CH₃ torsion in 2-fluorotoluene: the A–E splitting

The CH₃ group of 2-fluorotoluene (SMILES Cc1ccccc1F) turns about its C–C bond. In cm⁻¹, on 2π-periodic functions,

H = −5.39 d²/dφ² + V, V = 246(1 − cos 3φ)/2 − 6(1 − cos 6φ)/2.

V was fitted to MP2/def2-TZVP energies along a relaxed scan, and F = 5.39 comes from the reduced moment of inertia; the rounded numbers define H.

H mixes the waves exp(imφ) only within a class of m modulo 3. Let E_A and E_E be the lowest levels for m ≡ 0 and m ≡ 1, and bound δ = E_E − E_A. All claims are about this model, not about experiment.

Bounds, including derived ones, are rounded outwards (lower ones down, upper ones up). Widths, ratios and the difference of two Ritz values come from the printed numbers.

With c = cos 3φ, V = 117 − 123c + 6c² ≥ 0. The positive function exp(bc) has local energy Hψ/ψ = V + 48.51(bc − b²(1 − c²)). At b = 0.95 that is 73.21972 − 76.9155c + 49.78028c², least at c = 0.773, so by Barta's inequality both levels are at least 43.50.

In plane waves the diagonal is 5.39m² + 120, and m is coupled to m ± 3 by −61.5 and to m ± 6 by 1.5. For E_E keep the 3 waves m = −2, 1, 4, whose diagonal entries are 141.56, 125.39, 206.24. The lowest eigenvector of this block is about (0.553, 0.772, 0.312), and gives E_E ≤ 56.6.

Since V ≥ 0 and E_E ≤ 56.6, on the omitted waves H − E_E is at least the diagonal matrix 5.39m² − 56.6, which is 78.15 at m = −5, 207.51 at m = 7, 288.36 at m = −8 and 482.4 at m = 10, and larger beyond. Eliminating them (a Schur complement) therefore takes at most Σₘ H_am H_mb/(5.39m² − 56.6) from the block, as a matrix in a and b. The corners lose 61.5²/78.15 + 1.5²/288.36 = 48.405 at m = −2 and 61.5²/207.51 + 1.5²/482.4 = 18.231 at m = 4; the off-diagonal entries beside them lose −1.18 and −0.445, and the diagonal loses 0.0396 at m = 1. With 37.0 subtracted from its diagonal, the lowered block has the positive pivots 56.15, 23.56, 0.97. So E_E ≥ 37.0.

Keeping more waves of least |m| in each class gives:

waves | E_A | E_E | δ | width/final δ | time
1 | ≤ 120.0 | ≤ 125.4 | no bound | – | <1 ms
3 | [44.62, 54.51] | [37.0, 56.6] | [−18, 12] | 330 | 9 ms
5 | [49.38, 49.55] | [49.40, 49.77] | [−0.15, 0.39] | 5.9 | 20 ms
7 | [49.42129, 49.42206] | [49.5118, 49.5146] | [0.0897, 0.0934] | 0.041 | 30 ms
9 | [49.42140695, 49.42140777] | [49.5123366, 49.5123416] | [0.0909288, 0.0909347] | 6.5×10⁻⁵ | 50 ms

With 1 wave the omitted floor, 48.51 at |m| = 3, is not above the rounded upper bound 120, so E_A has no Schur bound. Barta's bound misses E_A by 5.9, or 65 times δ, and the Schur bound overtakes it with 3 waves. The two levels' brackets separate with 7 waves. The difference of two Ritz values is no bound: with 5 waves it is 0.22. For 2-fluorotoluene the splitting is 2.7259 to 2.7262 GHz, 0.0169 of the free rotor's value 5.39 cm⁻¹.

Changing one thing at a time:

change | waves | E_A | δ | lower end/0.0909288
CD₃ (F = 2.75) | 13 | [35.889, 35.890] | [0.002281, 0.002282] | 0.0251
CT₃ (F = 1.87) | 15 | [29.781, 29.782] | [0.0001496, 0.0001497] | 0.00165
cos 6φ term dropped | 11 | [51.324, 51.325] | [0.0859624, 0.0859625] | 0.945
coefficient 246 lowered to 210 | 9 | [45.101, 45.102] | [0.1582, 0.1583] | 1.74
coefficient 246 raised to 280 | 11 | [53.193, 53.194] | [0.05533, 0.05534] | 0.608

Without the term in cos 6φ H is Mathieu's operator with q = 246/48.51 ≈ 5.07112. The deep-well formula 291.06·√(2/π)·q^(3/4)·exp(−4√q) gives 0.09611, which is 1.12 times the certified 0.0859624.

Gaps and ratios use the printed bounds unless stated. Intermediate decimals and uncertified values are each rounded from full precision. The final splitting is the row with 9 waves.